The equation of state of the t–J model on the diamond chain

Spin-½ electrons move on an infinite one-dimensional lattice with sites A, B and C in each cell, and the operators c are projected so that no site is doubly occupied. Each cell's bonds, with the far end's cell offset in brackets, are A–B, A–C, B–A(1), C–A(1). Coordination numbers are 4 for A, and 2 for B and C.

  H = Σ_bonds [−t T_ij + J(S_i·S_j − (1/4) n_i n_j)],

with T_ij = Σ_σ (c†_iσ c_jσ + h.c.), n_i = n_i↑ + n_i↓ and S_i the spin at i. Here t = 1 and J = 1.5. Let e(n) be the ground-state energy per site at n electrons per site. What do bounds on it prove about the chemical potential, the charge gap at n = 2/3 and phase separation?

Bounds are rounded outwards (lower ones down, upper ones up), the lines' intercepts down and trial values Φ up. Percentages come from the printed numbers.

Lower bounds come from Anderson's argument. In a symmetry-averaged state equivalent terms have equal means, so one cell of H − μ Σ n_i has the same mean as any cluster operator h with the same total coefficient for each type of term. That mean is at least the lowest level of h over all particle numbers. The equivalent sites are B ~ C. The coefficients are optimized on the sites A0 B0 C0 A1 B1, and then on A0 B0 C0 A1 B1 C1 A2 B2 C2 A3, there with T_ij and S_i·S_j allowed on further pairs, in 3 s a point. Sites are named by position, so B1 is site B of cell 1. Upper bounds are from matrix-product states of bond dimension up to 56. The gap between the two is given relative to the energy that the upper bound gains over uncorrelated sites, filled at random.

At n = 2/3, with sites numbered from 1 as listed, the coefficients on five sites, at μ = −0.45, round to
  h = −1.59(T_12 + T_13)/2 − 1.55(T_24 + T_34)/2 − 0.86 T_45 + 1.11(S_1·S_2 + S_1·S_3)/2 + 3.4(S_2·S_4 + S_3·S_4)/2 + 1.49 S_4·S_5 + 0.13(n_1 n_2 + n_1 n_3)/2 − 0.69(n_2 n_4 + n_3 n_4)/2 − 0.94 n_4 n_5 − 0.61 n_1 + 1.06 n_4 + 0.07(n_2 + n_3)/2 + 0.83 n_5.
With 0, 1, 2, … electrons the lowest levels are about 0.00, −1.66, −2.702, −2.697, −2.696, −2.693. The proved minimum gives e ≥ [−2.7019 − 0.45 × 2]/3 ≥ −1.2007. A separate certificate, not shown, has less rounded coefficients, and its own minimum over all particle numbers gives −1.1989.

The table's other lower bounds, including all those on 10 sites, come from separate certificates that are not shown. Unless stated otherwise, what follows uses the better lower bound in each row. Each certificate holds at every density, as a line of slope μ below e(n).
n | lower bound, 5 sites | lower bound, 10 sites | upper bound | uncorrelated sites | gap | the better bound's line
1/9 | −0.3144 | −0.3118 | −0.3059 | −0.0062 | 2.0% | −0.0156 − 2.666n
1/6 | −0.4715 | −0.4592 | −0.4471 | −0.0139 | 2.8% | −0.0189 − 2.642n
1/3 | −0.8820 | −0.8141 | −0.7932 | −0.0556 | 2.8% | −0.2238 − 1.771n
4/9 | −1.0646 | −0.9663 | −0.9397 | −0.0988 | 3.2% | −0.5295 − 0.983n
1/2 | −1.1094 | −1.0127 | −0.9878 | −0.1250 | 2.9% | −0.6552 − 0.715n
2/3 | −1.1989 | −1.0938 | −1.0600 | −0.2222 | 4.0% | −0.8192 − 0.412n
7/9 | −1.2475 | −1.1395 | −1.1149 | −0.3025 | 3.0% | −0.8207 − 0.41n
5/6 | −1.2710 | −1.1622 | −1.1422 | −0.3472 | 2.5% | −0.8214 − 0.409n
8/9 | −1.2938 | −1.1849 | −1.1693 | −0.3951 | 2.0% | −0.8232 − 0.407n
Exactly, e(0) = 0.

Since e is convex, its slopes on either side of n lie between those of any chords to a lower and a higher density. The best chords give:
  n = 1/9: μ ≥ (−0.3118 − 0)/(1/9) ≥ −2.81 and μ ≤ (−0.4471 + 0.3118)/(1/18) ≤ −2.43
  n = 1/6: μ ≥ (−0.4592 − 0)/(1/6) ≥ −2.76 and μ ≤ (−0.7932 + 0.4592)/(1/6) ≤ −2.00
  n = 1/3: μ ≥ (−0.8141 + 0.4471)/(1/6) ≥ −2.21 and μ ≤ (−0.9397 + 0.8141)/(1/9) ≤ −1.13
  n = 4/9: μ ≥ (−0.9663 + 0.7932)/(1/9) ≥ −1.56 and μ ≤ (−1.1693 + 0.9663)/(4/9) ≤ −0.45
  n = 1/2: μ ≥ (−1.0127 + 0.9397)/(1/18) ≥ −1.32 and μ ≤ (−1.1693 + 1.0127)/(7/18) ≤ −0.40
  n = 2/3: μ ≥ (−1.0938 + 0.9878)/(1/6) ≥ −0.64 and μ ≤ (−1.1693 + 1.0938)/(2/9) ≤ −0.33
  n = 7/9: μ ≥ (−1.1395 + 0.9878)/(5/18) ≥ −0.55 and μ ≤ (−1.1693 + 1.1395)/(1/9) ≤ −0.26
  n = 5/6: μ ≥ (−1.1622 + 0.9878)/(1/3) ≥ −0.53 and μ ≤ (−1.1693 + 1.1622)/(1/18) ≤ −0.12
  n = 8/9: μ ≥ (−1.1849 + 0.9878)/(7/18) ≥ −0.51
The charge gap at n = 2/3, the jump of the slope, is at most −0.33 + 0.64 = 0.31. Chords cannot show that it is positive.

If two densities coexist, e is linear between them. That rules out these pairs, and any that enclose them:
  1/9 and 1/3: mixed with weights 3/4 and 1/4, they have energy at least −0.4374, but e(1/6) ≤ −0.4471;
  1/6 and 4/9: mixed with weights 2/5 and 3/5, they have energy at least −0.7635, but e(1/3) ≤ −0.7932;
  1/3 and 2/3: mixed with weights 1/2 and 1/2, they have energy at least −0.9540, but e(1/2) ≤ −0.9878.

At a given μ the density minimizes e − μn. A line a + sn and a trial value Φ of e − μn then require a + (s − μ)n ≤ Φ.
  At μ = −2.2 the state with n = 1/6 reaches −0.0804, so n ≥ (−0.0804 + 0.0189)/(−2.642 + 2.2) ≥ 0.13 and n ≤ (−0.0804 + 0.2238)/(−1.771 + 2.2) ≤ 0.34.
  At μ = −1.8 the state with n = 1/3 reaches −0.1932, so n ≥ (−0.1932 + 0.0189)/(−2.642 + 1.8) ≥ 0.20 and n ≤ (−0.1932 + 0.5295)/(−0.983 + 1.8) ≤ 0.42.
  At μ = −1.3 the state with n = 4/9 reaches −0.3619, so n ≥ (−0.3619 + 0.2238)/(−1.771 + 1.3) ≥ 0.29 and n ≤ (−0.3619 + 0.6552)/(−0.715 + 1.3) ≤ 0.51.
  At μ = −0.9 the state with n = 4/9 reaches −0.5397, so n ≥ (−0.5397 + 0.2238)/(−1.771 + 0.9) ≥ 0.36 and n ≤ (−0.5397 + 0.8192)/(−0.412 + 0.9) ≤ 0.58.